Testing the textbook uncertainty estimate for a Coulomb-plus-quadratic potential in five dimensions

(a) A particle in five dimensions has H = −∇² + V with V = r²/2 − 1/r (ħ²/2m = 1). E₀ is its lowest energy. The kinetic energy here is at least (25/4)/⟨r²⟩. Let C be the minimum over s > 0 of F = 25/(4s²) + V(s). Prove or refute the claim E₀ ≥ C.
(b) As in (a), with V = r²/2 − 2/r.
(c) As in (a), with V = r²/2 − 4/r.

Bounds, including those on C, are rounded outwards (lower ones down, upper ones up). Gaps and percentages come from the rounded numbers as printed.

(a) The ground state has no node, so work among radial states. Here ∇²ψ = ψ″ + 4ψ′/r, with weight r⁴.

Jensen's inequality would settle it if V were convex in r², but −1/r is concave in it. Here F = s²/2 − 1/s + 25/(4s²), and
  s²(F − 299/100) = s⁴/2 − 299s²/100 − s + 25/4 = (1/2)(s² − 13/4)² + (13/50)(s − 25/13)² + 3/416 ≥ 0
while F(7/4) = 49/32 − 4/7 + 100/49 = 4705/1568 < 3.0007. So C is at most that, and at least 299/100 = 2.99.

The state ψ = e^(−a²r²/2) has ⟨rⁿ⁺²⟩/⟨rⁿ⟩ = (n + 5)/(2a²) and ⟨r⟩ = 8/(3√π·a), and kinetic energy 5a²/2. So ⟨H⟩ = 5a²/2 + 5/(4a²) − 4a/(3√π), which has a minimum near a = 0.881, and a = 7/8 gives E₀ ≤ 245/128 + 80/49 − 7/(6√π) < 2.8885. That is less than C, so the claim is false.

A valid lower bound. For real W(r), integrating ‖ψ′ + Wψ‖² by parts gives H = A†A + U, with A = d/dr + W and U = V + div W − W², where div W = W′ + 4W/r (it is enough to treat ψ that vanish near r = 0). As A†A ≥ 0, E₀ ≥ inf U, and a number lies under U if the difference can be written with no negative term. With W = br + a, U = (1/2 − b²)r² − 2abr + 5b − a² + (4a − 1)/r, and inf U is largest near a = 0.250 and b = 0.641. For W = 16r/25 + 1/4,
  div W = 16/5 + 1/r and W² = 256r²/625 + 8r/25 + 1/16
  U = 113r²/1250 − 8r/25 + 251/80
  U − 57/20 = 113r²/1250 − 8r/25 + 23/80 = (113/1250)(r − 200/113)² + 39/9040 ≥ 0
so E₀ ≥ 57/20 = 2.85.

So 2.8500 ≤ E₀ ≤ 2.8885, a gap of 2.0% of the kinetic energy (1.95). Numerically (uncertified) E₀ ≈ 2.88425. On the same scale the lower bound misses it by 1.8%, and the upper by 0.22%. C ≈ 2.99331 lies above the numerical E₀ by 5.6% of that scale.

(b) Jensen's inequality would settle it if V were convex in r², but −2/r is concave in it. Here F = s²/2 − 2/s + 25/(4s²), and
  s²(F − 97/40) = s⁴/2 − 97s²/40 − 2s + 25/4 = (1/2)(s² − 3)² + (4/7)(s − 7/4)² + s²/280 ≥ 0
while F(5/3) = 25/18 − 6/5 + 9/4 = 439/180 < 2.439. So C is at most that, and at least 97/40 = 2.425.

The state ψ = e^(−a²r²/2) has ⟨rⁿ⁺²⟩/⟨rⁿ⟩ = (n + 5)/(2a²) and ⟨r⟩ = 8/(3√π·a), and kinetic energy 5a²/2. So ⟨H⟩ = 5a²/2 + 5/(4a²) − 8a/(3√π), which has a minimum near a = 0.928, and a = 9/10 gives E₀ ≤ 81/40 + 125/81 − 12/(5√π) < 2.215. That is less than C, so the claim is false.

A valid lower bound. With W = br + a, U = (1/2 − b²)r² − 2abr + 5b − a² + (4a − 2)/r, and inf U is largest near a = 0.500 and b = 0.575. For W = 7r/12 + 1/2,
  div W = 35/12 + 2/r and W² = 49r²/144 + 7r/12 + 1/4
  U = 23r²/144 − 7r/12 + 8/3
  U − 32/15 = 23r²/144 − 7r/12 + 8/15 = (23/144)(r − 42/23)² + 1/1380 ≥ 0
so E₀ ≥ 32/15 > 2.133.

So 2.133 ≤ E₀ ≤ 2.215, a gap of 3.8% of the kinetic energy (2.17). Numerically (uncertified) E₀ ≈ 2.1917. On the same scale the lower bound misses it by 2.7%, and the upper by 1.1%. C ≈ 2.4286 lies above the numerical E₀ by 11% of that scale.

(c) Jensen's inequality would settle it if V were convex in r², but −4/r is concave in it. Here F = s²/2 − 4/s + 25/(4s²), and
  s²(F − 61/50) = s⁴/2 − 61s²/50 − 4s + 25/4 = (1/2)(s² − 5/2)² + (32/25)(s − 25/16)² ≥ 0
while F(3/2) = 9/8 − 8/3 + 25/9 = 89/72 < 1.237. So C is at most that, and at least 61/50 = 1.22.

The state ψ = e^(−a²r²/2) has ⟨rⁿ⁺²⟩/⟨rⁿ⟩ = (n + 5)/(2a²) and ⟨r⟩ = 8/(3√π·a), and kinetic energy 5a²/2. So ⟨H⟩ = 5a²/2 + 5/(4a²) − 16a/(3√π), which has a minimum near a = 1.04, and a = 1 gives E₀ ≤ 5/2 + 5/4 − 16/(3√π) = 15/4 − 16/(3√π) < 0.741. That is less than C, so the claim is false.

A valid lower bound. With W = br + a, U = (1/2 − b²)r² − 2abr + 5b − a² + (4a − 4)/r, and inf U is largest near a = 1.00 and b = 0.448. For W = 7r/16 + 1,
  div W = 35/16 + 4/r and W² = 49r²/256 + 7r/8 + 1
  U = 79r²/256 − 7r/8 + 19/16
  U − 9/16 = 79r²/256 − 7r/8 + 5/8 = (79/256)(r − 112/79)² + 3/632 ≥ 0
so E₀ ≥ 9/16 > 0.562.

So 0.562 ≤ E₀ ≤ 0.741, a gap of 6.4% of the kinetic energy (2.80). Numerically (uncertified) E₀ ≈ 0.6563. On the same scale the lower bound misses it by 3.4%, and the upper by 3.0%. C ≈ 1.2201 lies above the numerical E₀ by 20% of that scale.